Partition function of an Ising spin glass on a bipyramid over an 8-gon

Spins σ = ±1 on sites a to j have H = −ΣJσσ′ over 24 bonds.
J = 1: ac, fg, gh, hj
J = −1: af, ag, bi, cd, ef, gj, ij
J = 2: ad, ae, de, ej
J = −2: ab, ah, ai, bc, bj, cj, dj, fj, hi
Bound ln Z at kT = 3.

Bounds are rounded outwards (lower ones down, upper ones up), and the gaps between them come from the printed numbers.

As a trial state, keep only the tree ab, ad, ae, bc, ej, fj, gj, hi, ij. Correlations multiply along it, with t₁ = tanh(1/3) = 0.3215 and t₂ = tanh(2/3) = 0.5828, so the other bonds' J⟨σσ⟩ are: ac via b, t₂²; af via ej, t₂³; ag via ej, t₁t₂²; ah via eji, −2t₁t₂³; ai via ej, 2t₁t₂²; bi via aej, −t₁t₂³; bj via ae, 2t₂³; cd via ba, −t₂³; cj via bae, −2t₂⁴; de via a, 2t₂²; dj via ae, −2t₂³; ef via j, t₂²; fg via j, t₁t₂; gh via ji, −t₁²t₂; hj via i, t₁t₂. Gibbs–Bogoliubov adds (2t₁t₂ + 4t₂² − t₁²t₂ + 3t₁t₂² − 3t₁t₂³ − 2t₂⁴)/T to 10 ln 2 + 7 ln cosh(2/3) + 2 ln cosh(1/3), so ln Z ≥ 9.019. Retuning the tree's correlations gives 9.322, with gj moving most, to −0.68.

If a random tree contains each bond with probability ρ, then H is the mean of tree models with couplings J/ρ, and convexity bounds ln Z from above. With the three trees
ad, af, bc, cd, dj, ej, gh, hj, ij
ag, bi, bj, cj, de, dj, fg, fj, hi
ab, ac, ad, ae, ah, ai, cj, ef, gj
equally likely, ln Z ≤ 10 ln 2 + (10/3) ln cosh(2) + (17/3) ln cosh(1) ≤ 13.807. Weighting all spanning trees by Π|J| makes ρ = |J| times the effective resistance: it runs from about 0.25 on ac to about 0.51 on hi. The unrounded values give 13.659.

Any n sites can hold Σρ ≤ n − 1, and within that limit the best ρ evens out |J|/ρ. Taking the densest part each time, and then contracting it, gives the bonds among a, b, c, d, e, h, i, j, with Σ|J| = 29 for seven tree bonds; then the rest, with Σ|J| = 8 for two tree bonds. So ln Z ≤ 10 ln 2 + 7 ln cosh(29/21) + 2 ln cosh(4/3) ≤ 13.590, whatever the signs.

Splitting Z by the relative signs of some spins merges them into one, which feels the sum of their fields. Each line bounds one branch's ln Z with its own best ρ, after any constant ΣJσσ′/T among the merged spins.
a = j: field −4b − c + 4e − 3f − 2g − h − 3i; 9 ln 2 + 4 ln cosh(4/3) + 2 ln cosh(7/6) + 2 ln cosh(1) ≤ 11.0675
a = −j: field 3c + 4d + f − 3h − i; 9 ln 2 + 2 ln cosh(4/3) + 3 ln cosh(1) + 3 ln cosh(2/3) ≤ 9.5769
a = j = b: field −3c + 4e − 3f − 2g − h − 4i; −4/3 + 8 ln 2 + 3 ln cosh(4/3) + 2 ln cosh(7/6) + 2 ln cosh(1) ≤ 8.334
a = j = −b: field c + 4e − 3f − 2g − h − 2i; 4/3 + 8 ln 2 + 2 ln cosh(4/3) + 3 ln cosh(1) + 2 ln cosh(2/3) ≤ 10.010
a = −j = b: field c + 4d + f − 3h − 2i; 8 ln 2 + ln cosh(4/3) + 2 ln cosh(7/6) + 4 ln cosh(2/3) ≤ 8.215
a = −j = −b: field 5c + 4d + f − 3h; 8 ln 2 + 2 ln cosh(5/3) + ln cosh(1) + 4 ln cosh(2/3) ≤ 8.827
a = j = b = h: field −3c + 4e − 3f − g − 6i; −5/3 + 7 ln 2 + ln cosh(2) + 2 ln cosh(4/3) + 2 ln cosh(1) + ln cosh(2/3) ≤ 7.0002
a = j = b = −h: field −3c + 4e − 3f − 3g − 2i; −1 + 7 ln 2 + 3 ln cosh(4/3) + 2 ln cosh(1) + ln cosh(2/3) ≤ 7.0492
a = j = −b = h: field c + 4e − 3f − g − 4i; 1 + 7 ln 2 + 3 ln cosh(4/3) + 3 ln cosh(2/3) ≤ 8.5966
a = j = −b = −h: field c + 4e − 3f − 3g; 5/3 + 7 ln 2 + 3 ln cosh(4/3) + 2 ln cosh(2/3) ≤ 9.0558
a = −j = b = h: field c + 4d + f + g − 4i; −1 + 7 ln 2 + 2 ln cosh(4/3) + 4 ln cosh(2/3) ≤ 6.0967
a = −j = b = −h: field c + 4d + f − g; 1 + 7 ln 2 + ln cosh(4/3) + 4 ln cosh(2/3) ≤ 7.3894
a = −j = −b = h: field 5c + 4d + f + g − 2i; −1 + 7 ln 2 + 2 ln cosh(5/3) + 4 ln cosh(2/3) ≤ 6.6992
a = −j = −b = −h: field 5c + 4d + f − g + 2i; 1 + 7 ln 2 + 2 ln cosh(5/3) + 4 ln cosh(2/3) ≤ 8.6992
The table sums Z over these branches and those of further splits, giving each its own retuned tree for the lower bound. The spins are picked greedily for the upper bound, in an untimed search. Gaps are relative to ln Z − 10 ln 2, which by enumeration is 2.856.
spins merged | ln Z ≥ | ln Z ≤ | gap | time
aj | 9.585 | 11.271 | 59% | 0.08 s
ajb | 9.640 | 10.517 | 31% | 0.1 s
ajbh | 9.738 | 10.131 | 14% | 0.2 s
ajbhd | 9.769 | 9.883 | 4.0% | 0.3 s
ajbhdf | 9.786 | 9.787 | 0.035% | 0.06 s

Of 16 rings of 3 bonds, abi, acd, ahi, bcj, bij, cdj, dej and ghj are frustrated; of 44 rings of 4 bonds, 23 are frustrated. Enumeration gives the levels −19 (×12), −17 (×12), −15 (×8), −13 (×20), … and ln Z = 9.787. Bethe's choice ρ = 1 gives 10.229, which the bounds already show to be too high. At other temperatures, without branching, ln Z is bounded as follows.
T | tree ≥ | exact | reweighted ≤
12 | 7.05 | 7.14 | 7.45
6 | 7.45 | 7.73 | 8.90
3/2 | 14.96 | 15.46 | 25.40
3/4 | 27.42 | 27.89 | 50.03